Size consistency of a 2-RDM bound: 4 electrons in 4 orbitals of nitryl fluoride with its F–N bond stretched to 2.05 Å, far from a copy

A. Nitryl fluoride (FNO₂, SMILES F[N+](=O)[O-], with its heavy atoms numbered from the left), with its F–N bond stretched from 1.54 to 2.05 Å. It lies in the yz plane. Bond lengths in Å: N–O3, N–O4 1.15. We keep 4 electrons in 4 localized RHF/6-31G orbitals, and freeze the other 28. Filled in the mean field: 1 = πx(N–O4), 2 = σ(F–N). Empty: 3 = pz(F) + pz(N) − p(O3) − p(O4), 4 = πx*(O3–N–O4).

B is a copy of A, with orbitals 5, 6, 7 and 8.

H = Σ h_pq E_pq + ½ Σ (pq|rs)(E_pq E_rs − δ_qr E_ps), where E_pq = a_p†a_q + b_p†b_q, and a and b annihilate up and down electrons. Our bounds are for this finite model, defined by these rounded integrals, with h_pq = h_qp, (pq|rs) = (qp|rs) = (rs|pq) and all others zero. All energies are in millihartree.
h11 = −1963, h22 = −1772, h33 = −1571, h44 = −1485, h55 = −1963, h66 = −1772, h77 = −1571, h88 = −1485, h14 = −19, h23 = −78, h58 = −19, h67 = −78
(11|11) = 637, (11|22) = 290, (11|33) = 410, (11|44) = 503, (22|22) = 614, (22|33) = 466, (22|44) = 331, (33|33) = 510, (33|44) = 467, (44|44) = 565, (55|55) = 637, (55|66) = 290, (55|77) = 410, (55|88) = 503, (66|66) = 614, (66|77) = 466, (66|88) = 331, (77|77) = 510, (77|88) = 467, (88|88) = 565
(12|12) = 4, (13|13) = 10, (14|14) = 146, (23|23) = 169, (24|24) = 9, (34|34) = 18, (56|56) = 4, (57|57) = 10, (58|58) = 146, (67|67) = 169, (68|68) = 9, (78|78) = 18
(11|14) = 106, (11|23) = 96, (22|14) = −46, (22|23) = −109, (33|14) = −51, (33|23) = 48, (44|14) = −47, (44|23) = 124, (55|58) = 106, (55|67) = 96, (66|58) = −46, (66|67) = −109, (77|58) = −51, (77|67) = 48, (88|58) = −47, (88|67) = 124
(12|13) = 4, (12|24) = −4, (12|34) = −6, (13|24) = −5, (13|34) = −5, (14|23) = −29, (24|34) = 10, (56|57) = 4, (56|68) = −4, (56|78) = −6, (57|68) = −5, (57|78) = −5, (58|67) = −29, (68|78) = 10

A and B are so far apart that they don't interact, but we treat them as one system, so N = 8. Does the error of a lower bound add over the two, and how cheaply can we bound the energy E of the lowest singlet to within 0.15, using no density matrix that covers a whole molecule? The variational 2-RDM (two-electron reduced density matrix) lower bound, or bootstrap, is a semidefinite program. Its unknowns are the one- and two-body moments (expectation values), and it minimizes ⟨H⟩ under conditions that the true state meets. The moments that it finds, the minimizer, need not be those of any state. They can be taken real, and averaged over spin rotations, the changes of orbitals' signs that leave H unchanged and a common phase of A's orbitals. We start with the sum rules ⟨N⟩ = 8, ⟨E_pq N⟩ = 8⟨E_pq⟩ and ⟨S²⟩ = 0, and with ⟨O†O⟩ ≥ 0 for every O that removes two electrons (the P condition), adds two (Q) or moves one (G). At each step we try further conditions, going on to larger ones, up to a limit, if none gains much. We shortlist them by their results, and from that list keep the cheapest that meets the target, or else the cheapest that gains at least three quarters as much as the best.

For orbital 1, say, α1 = a1†a1, β1 = b1†b1, α1′ = 1 − α1, n1 = E11, m1 = 2 − n1, S1 is its spin, and s1 and d1 project on single and double occupation. A configuration lists the number of electrons in each orbital. The upper bound comes from a trial state, here the lowest singlet eigenvector, at −10258.950. Its main configurations, with their weights rounded down, are 22002200 84.1%, 20202200 4.6%, 22002020 4.6%, 02022200 1.7%, 22000202 1.7%, 21102200 0.78%. Numbers are computed in floating point unless they are called proved. Proved bounds are rounded outwards. Unproved energies and gains can be off by 1 in their last digit, as we round them so that they add up. Working uses the printed numbers, an expectation value given without working uses the unrounded moments, and a 0 may be a small number rounded.

The best way to share the electrons is A with 4 electrons and spin 0, at −5129.475, and B with 4 electrons and spin 0, at −5129.475. On each alone, P, Q and G leave gaps of 1.136 and 1.136, which add up to 2.272. H has no terms that link A and B, so equally good minimizers can differ in the moments that do, and a difference or violation there may cost no energy.

Step 1. P, Q and G give −10263.195, which leaves a gap of 4.245. We show a few of the moments, rounded, in units of 10⁻⁴. We mostly pick ones that differ a lot from the trial state's, or that a test below depends on.
moment | meaning | trial state | minimizer
m1m2 | holes in πx(N–O4) of A times holes in σ(F–N) of A | 57 | 362
m1n3 | holes in πx(N–O4) of A times electrons in orbital 3 | 58 | 308
m1n4 | holes in πx(N–O4) of A times electrons in πx*(O3–N–O4) of A | 844 | 898
m5m6 | holes in πx(N–O4) of B times holes in σ(F–N) of B | 57 | 362
E21² | a pair from πx(N–O4) of A to σ(F–N) of A | 41 | 162
E32² | a pair from σ(F–N) of A to orbital 3 | −4385 | −4467
E76² | a pair from σ(F–N) of B to orbital 7 | −4385 | −4467
Against the trial state, the minimizer changes the terms of H that move no electrons by +3.82. Among the others, it saves most on moving a pair from σ(F–N) of A to orbital 3 (−1.39), then a pair from σ(F–N) of B to orbital 7 (−1.39), then two electrons from πx(N–O4) of A and σ(F–N) of A to orbital 3 and πx*(O3–N–O4) of A (−1.20).
With K = n3 + n4 + n7 + n8 electrons excited, ⟨K(K − 1)⟩/⟨K⟩ would be 1 for double excitations alone. It is 1.14 in the trial state and 1.37 in the minimizer, whose excitations come in larger bunches.

From the trial state to the minimizer, A's mean number of electrons goes 4.0000 → 4.0000, its variance 0.0000 → 0.0034 and its squared spin 0.0000 → 0.0004. A's energy changes by −2.1226, and B's by −2.1226.

At each step we separately build a bound on each molecule's own energy, and may reserve a numbered test for one of them, even if other kinds of test promise more. To find the other numbered tests, we scan thousands of simple inequalities at the minimizer, and pick a few that it breaks, favouring short ones with a large estimated gain.

Erdahl's T2 condition is ⟨O†O + OO†⟩ ≥ 0 for any sum O of products of a creator followed by two annihilators. The three-body terms cancel.
(1) This tests the amplitude for moving a pair from πx(N–O4) of A to σ(F–N) of A with the T2 operators u = b2†a1a4 and v = b1†a2a4, writing (u,v) for ⟨u†v + vu†⟩.
(u,u) = ⟨α1β2′α4 + α1′β2α4′⟩ = ⟨α1′ − α1′β2′ − α1′α4 + β2′α4⟩ = 232 − 94 − 231 + 47 = −46, which is already impossible
(v,v) = ⟨β1′α2α4 + β1α2′α4′⟩ = ⟨α2′ − β1′α2′ + β1′α4 − α2′α4⟩ = 590 − 94 + 218 − 41 = 673
(u,v) = ⟨−a2†b2†b1a1⟩ = −81
For O = 9u + v, (O,O) = 81(−46) + 673 + 18(−81) = −4511, which is impossible. The trial state gives 416.

(2) X = β3 + α4 − α1′ takes integer values, so X(X − 1) ≥ 0.
⟨½X(X − 1)⟩ = ⟨α1′ − α1′β3 − α1′α4 + β3α4⟩ = 232 − 78 − 231 + 32 = −45, which is impossible. The trial state gives 4.2.

(3) Let F be the part of H on molecule A.
Diagonalizing it for each number of electrons and spin that can occur there, and rounding down to eighths, shows that F is at least: (0, 0) 0, (1, ½) −1963.875, (2, 0) −3451.5, (2, 1) −3457, (3, ½) −4552, (3, 3/2) −4342.75, (4, 0) −5129.5, (4, 1) −4970.25, (4, 2) −4680, (5, ½) −5093.375, (5, 3/2) −4809.375, (6, 0) −4609.25, (6, 1) −4658.875, (7, ½) −3644.125, (8, 0) −2100.
With X = n1 + n2 + n3 + n4 − 4 and T = S1 + S2 + S3 + S4, it follows that F ≥ L = −5129.5 − 266 X + 254 X² − 7 T². This is a subsystem constraint.
As plain numbers, the minimizer has ⟨F⟩ = −5131.6, ⟨X⟩ = 0, ⟨X²⟩ = 0.0034 and ⟨T²⟩ = 0.0004, so ⟨F − L⟩ = −5131.6 + 5129.5 + 266(0) − 254(0.0034) + 7(0.0004) ≈ −2.96, which is impossible. The trial state gives 0.02.

T1 is like T2, but for products of three annihilators. T2′ extends T2 by letting each of its two squares add its own single annihilators, on any of the same orbitals, to O. Braces limit O to some orbitals. Three sets in braces give the orbitals for each of O's three factors. Doublet or quartet limits O to that spin.
A condition's cost is its number of Lagrange multipliers: one for an equation or inequality, and r(r + 1)/2 for each spin block with r rows, which makes 6304 for P, Q and G. Its least eigenvalue is that of its matrix at the current minimizer, in the moments' units, with a row for each distinct product of operators. Its gain is the rise in the bound when we add it and solve again.
We usually include T1 or T2 on one whole molecule, drawn at random. To search for good orbitals for another condition, we estimate the gains of many choices, solve with up to three of the most promising, and list the best. Other candidates may just take the orbitals of a numbered test. In all we solve with 12 conditions, and list 8.
condition | cost | least eigenvalue | gain
(3) alone | 1 | – | 2.100
(2) alone | 1 | – | 0.770
T1 on {1,3,4} | 37 | −49 | 1.026
quartet T2 on {1,2,4} | 45 | −56 | 1.136
T1 on {5,6,7,8} | 220 | −73 | 1.654
(1) for every choice of orbitals | 336 | – | 1.571
T2 on {1,2,4} | 423 | −62 | 1.291
T2′ on {1,2,4}†{1,2}{3,4} | 606 | −60 | 1.517
We keep (3) alone, and the gap falls to 2.145.

Step 2.
moment | meaning | trial state | minimizer
d7 | orbital 7 doubly occupied | 513 | 542
m5m6 | holes in πx(N–O4) of B times holes in σ(F–N) of B | 57 | 368
n4m5 | electrons in πx*(O3–N–O4) of A times holes in πx(N–O4) of B | 19 | 302
S6·S7 | spin correlation of σ(F–N) of B and orbital 7 | −69 | −68
E41² | a pair from πx(N–O4) of A to πx*(O3–N–O4) of A | −2808 | −2982
⟨K(K − 1)⟩/⟨K⟩ is 1.89, against 1.14 in the trial state.

A's mean number of electrons goes 4.0000 → 3.9988, its variance 0.0000 → 0.0017 and its squared spin 0.0000 → 0.0001. A's energy changes by +0.7228, and B's by −2.8674.

(4) The spin of σ(F–N) of B can couple to orbital 7 only while that holds one electron, and S6·S7 is −¾ in a singlet and ¼ in a triplet. So S6·S7 ≥ −¾ s7.
⟨¾ s7 + S6·S7⟩ = ¾(87) + (−68) = −2.75, which is impossible. The trial state gives 6.2.

(5) X = β6′ + α8 + β8 − α5′ − β5′ takes integer values, so X(X − 1) ≥ 0.
⟨½X(X − 1)⟩ = ⟨α5′ + β5′ + α5′β5′ − α5′β6′ − β5′β6′ − α5′α8 − β5′α8 − α5′β8 − β5′β8 + β6′α8 + β6′β8 + α8β8⟩ = 232 + 232 + 218 − 95 − 89 − 232 − 219 − 219 − 232 + 47 + 42 + 224 = −91, which is impossible. The trial state gives 1.9.

We can ask that a few orbitals have a positive reduced density matrix, with only the electron numbers and spins that the other orbitals can complete. Its higher moments are new unknowns, shared with any other condition on those orbitals. A density matrix has a row for each allowed state. Higher moments are chosen to make the least eigenvalue as large as possible, even where kept conditions share them.
We solve with 9 conditions, and list 7.
condition | cost | least eigenvalue | gain
density matrix of {6,7} | 15 | −0.62 | 0.058
quartet T2 on {5,6,8} | 45 | −55 | 0.894
(4) for every choice of orbitals | 56 | – | 0.010
density matrix of {5,7,8} | 105 | −3.3 | 1.439
density matrix of {5,6,8} | 105 | −4.3 | 1.417
T1 on {5,6,7,8} | 220 | −77 | 1.896
density matrices of {5,6,7}, {5,6,8} and {5,7,8} | 315 | −5.3 | 1.575
We keep the density matrix of {5,7,8}, and the gap falls to 0.706.

Step 3.
moment | meaning | trial state | minimizer
m2m6 | holes in σ(F–N) of A times holes in σ(F–N) of B | 127 | 754
m5m6 | holes in πx(N–O4) of B times holes in σ(F–N) of B | 57 | 119
m5n8 | holes in πx(N–O4) of B times electrons in πx*(O3–N–O4) of B | 844 | 876
n3m6 | electrons in orbital 3 times holes in σ(F–N) of B | 127 | 756
E41² | a pair from πx(N–O4) of A to πx*(O3–N–O4) of A | −2808 | −3048
⟨K(K − 1)⟩/⟨K⟩ is 2.18, against 1.14 in the trial state.

A's mean number of electrons goes 4.0000 → 4.0002, its variance 0.0000 → 0.0001 and its squared spin 0.0000 → 0.0034. A's energy changes by −0.08458, and B's by −0.62186.

(6) This tests the amplitude for moving two electrons from πx(N–O4) of B and orbital 7 to σ(F–N) of B and πx*(O3–N–O4) of B with the T2 operators u = a6†a5a8 and v = b7†a8b8.
(u,u) = ⟨α5α6′α8 + α5′α6α8′⟩ = ⟨α5′ − α5′α6′ − α5′α8 + α6′α8⟩ = 229 − 30 − 226 + 25 = −2, which is already impossible
(v,v) = ⟨β7′α8β8 + β7α8′β8′⟩ = ⟨β7 − β7α8 − β7β8 + α8β8⟩ = 569 − 24 − 20 + 210 = 735
(u,v) = ⟨−a6†b8†b7a5⟩ = −73
For O = 13u + v, (O,O) = 169(−2) + 735 + 26(−73) = −1501, which is impossible. The trial state gives 186.

A triangle inequality says that the probabilities of an occupation pattern on three spin orbitals and of its opposite have a nonnegative sum.
We solve with 11 conditions, and list 8.
condition | cost | least eigenvalue | gain
(6) alone | 1 | – | 0.045
T2 on {6,7}†{8}{5,8} | 24 | −21 | 0.086
T1 on {6,7,8} | 37 | −17 | 0.066
density matrix of {5,6,7} | 105 | −0.90 | 0.109
T1 on {5,6,7,8} | 220 | −25 | 0.525
density matrices of {5,6,7}, {5,6,8} and {6,7,8} | 315 | −1.4 | 0.142
T2′ on {5,8}†{6,7}{5,7,8} | 520 | −32 | 0.369
all triangle inequalities | 1120 | −13 | 0.033
We keep T1 on {5,6,7,8}, and the gap falls to 0.181.

Step 4. The unit is now 10⁻⁵.
moment | meaning | trial state | minimizer
d3 | orbital 3 doubly occupied | 5127 | 5671
m2m6 | holes in σ(F–N) of A times holes in σ(F–N) of B | 1268 | 7408
n3m6 | electrons in orbital 3 times holes in σ(F–N) of B | 1268 | 7416
E41² | a pair from πx(N–O4) of A to πx*(O3–N–O4) of A | −28078 | −30521
E21E43 | electrons from πx(N–O4) of A to σ(F–N) of A and from orbital 3 to πx*(O3–N–O4) of A | 3058 | 5437
Against the trial state, the minimizer changes the terms of H that move no electrons by +10.516. Among the others, it saves most on moving a pair from πx(N–O4) of A to πx*(O3–N–O4) of A (−3.568), then a pair from σ(F–N) of A to orbital 3 (−2.412), then two electrons from πx(N–O4) of A and σ(F–N) of A to orbital 3 and πx*(O3–N–O4) of A (−2.108).
⟨K(K − 1)⟩/⟨K⟩ is 2.21, against 1.14 in the trial state.

A's mean number of electrons goes 4.0000 → 4.0000, its variance 0.0000 → 0.0000 and its squared spin 0.0000 → 0.0001. A's energy changes by −0.032, and B's by −0.149.

(7) This tests the amplitude for moving two electrons from πx(N–O4) of A and orbital 3 to σ(F–N) of A and πx*(O3–N–O4) of A with the T2 operators u = b3†a2a3, v = b4†a2a4, w = b3†a1a4 and x = b4†a1a3.
(u,u) = ⟨α2α3β3′ + α2′α3′β3⟩ = ⟨α3 − α2′α3 + α2′β3 − α3β3⟩ = 1
(v,v) = ⟨α2α4β4′ + α2′α4′β4⟩ = ⟨α4 − α2′α4 + α2′β4 − α4β4⟩ = 179
(w,w) = ⟨α1β3′α4 + α1′β3α4′⟩ = ⟨α4 + α1′β3 − α1′α4 − β3α4⟩ = 90
(x,x) = ⟨α1α3β4′ + α1′α3′β4⟩ = ⟨α3 − α1′α3 + α1′β4 − α3β4⟩ = 7363
(u,v) = ⟨−a3†b4†b3a4⟩ = −6
(u,w) = ⟨a1†a4†a3a2⟩ = 4
(u,x) = ⟨−a2†b4†b3a1⟩ = −1073
(v,w) = ⟨−a1†b4†b3a2⟩ = −25
(v,x) = ⟨a2†a4†a3a1⟩ = 1646
(w,x) = ⟨−a4†b4†b3a3⟩ = −431
For O = 3u − 3v + w + x, (O,O) = 9(1) + 9(179) + 90 + 7363 − 18(−6) + 6(4) + 6(−1073) − 6(−25) − 6(1646) + 2(−431) = −7821, which is impossible. The trial state gives 1301.

Three-positivity is ⟨O†O⟩ ≥ 0 for every O with terms of degree one and three, with the three-body moments as new unknowns.
We solve with 29 conditions, and list 12. From a long list like this one we also drop some at random, but never the best of all.
condition | cost | least eigenvalue | gain
(7) with any coefficients | 10 | −397 | 0.000
T1 on {1,2,3} | 37 | −64 | 0.000
density matrix of {1,2,4} | 105 | −9.5 | 0.000
T1 on {1,2,3,4} | 220 | −456 | 0.000
density matrix of {1,2,6,7} | 945 | −32 | 0.000
T2 on {1,2,3,4}†{2,3,4}{1,2,3,4} | 2130 | −732 | 0.000
T2 on {1,2,3,4} | 2380 | −787 | 0.000
T1 on {1,2,3,4,7,8} | 2695 | −456 | 0.000
quartet T2 on {1,2,3,4}†{1,3,4,5,6,7,8}{2,3,4,5,6,7,8} | 6328 | −455 | 0.000
T2′ on {1,2,3,4,8} | 10455 | −1001 | 0.000
all of T1 | 15792 | −456 | 0.000
three-positivity on {1,2,3,4,8} | 21330 | −665 | 0.028
We keep three-positivity on {1,2,3,4,8}, and the gap falls to 0.153.

Step 5.
moment | meaning | trial state | minimizer
m2n7 | holes in σ(F–N) of A times electrons in orbital 7 | 1268 | 7130
n3m6 | electrons in orbital 3 times holes in σ(F–N) of B | 1268 | 6992
n3n7 | electrons in orbital 3 times electrons in orbital 7 | 1269 | 7132
E76 | an electron from σ(F–N) of B to orbital 7 | 9501 | 9469
E85E76 | electrons from πx(N–O4) of B to πx*(O3–N–O4) of B and from σ(F–N) of B to orbital 7 | 6138 | 6896
⟨K(K − 1)⟩/⟨K⟩ is 1.72, against 1.14 in the trial state.

A's mean number of electrons goes 4.0000 → 4.0000, its variance 0.0000 → 0.0000 and its squared spin 0.0000 → 0.0000. A's energy changes by +0.0001, and B's by −0.1535.

condition | cost | least eigenvalue | gain
(7) with any coefficients | 10 | 0.01 | 0.000
all triangle inequalities | 1120 | −14 | 0.000
T2′ on {5,6,7,8}†{5,7}{5,6,7,8} | 1806 | −12 | 0.075
all of T1 | 15792 | −20 | 0.000
T2 on {3,4,5,6,7,8} | 27531 | −1370 | 0.121
We keep T2′ on {5,6,7,8}†{5,7}{5,6,7,8}, and the gap falls to 0.078.

In place of our additions, the density matrices of {1,2,3,4} and {5,6,7,8} would treat each molecule exactly, cost 1890 and leave 0.000. Since H conserves A's number of electrons, we could also fix it with further sum rules, and take the least of the bounds for all possible numbers. For those nearest the trial state's, P, Q and G alone then give −9649.693 for 3, −10261.253 for 4 and −9649.693 for 5.

Our five additions cost 23462, and meet the target. Leaving out each addition in turn would lose 0.000, 0.000, 0.005, 0.029 and 0.075. So three-positivity on {1,2,3,4,8}, the costliest that the target can spare, could now be dropped, which would save 21330 and leave a gap of 0.107. For comparison, P, Q and G would leave 0.448 with all of T1 at a cost of 15792, or 0.062 with all of T2′ at a cost of 164856.

For the conditions that we kept, the Lagrange multipliers write H as a constant plus terms with nonnegative expectation values (a sum-of-squares certificate, too long to print). Rounding them and the trial state, checking in exact arithmetic and rounding the result outwards proves −10259.029 ≤ E ≤ −10258.950.
Evaluating the certificate in the trial state shows where the remaining gap is, rounded so as to add up: 0.008 in Q, 0.037 in G, 0.001 in T1 on {5,6,7,8} and 0.032 in T2′ on {5,6,7,8}†{5,7}{5,6,7,8}. The other conditions have under 0.001 each.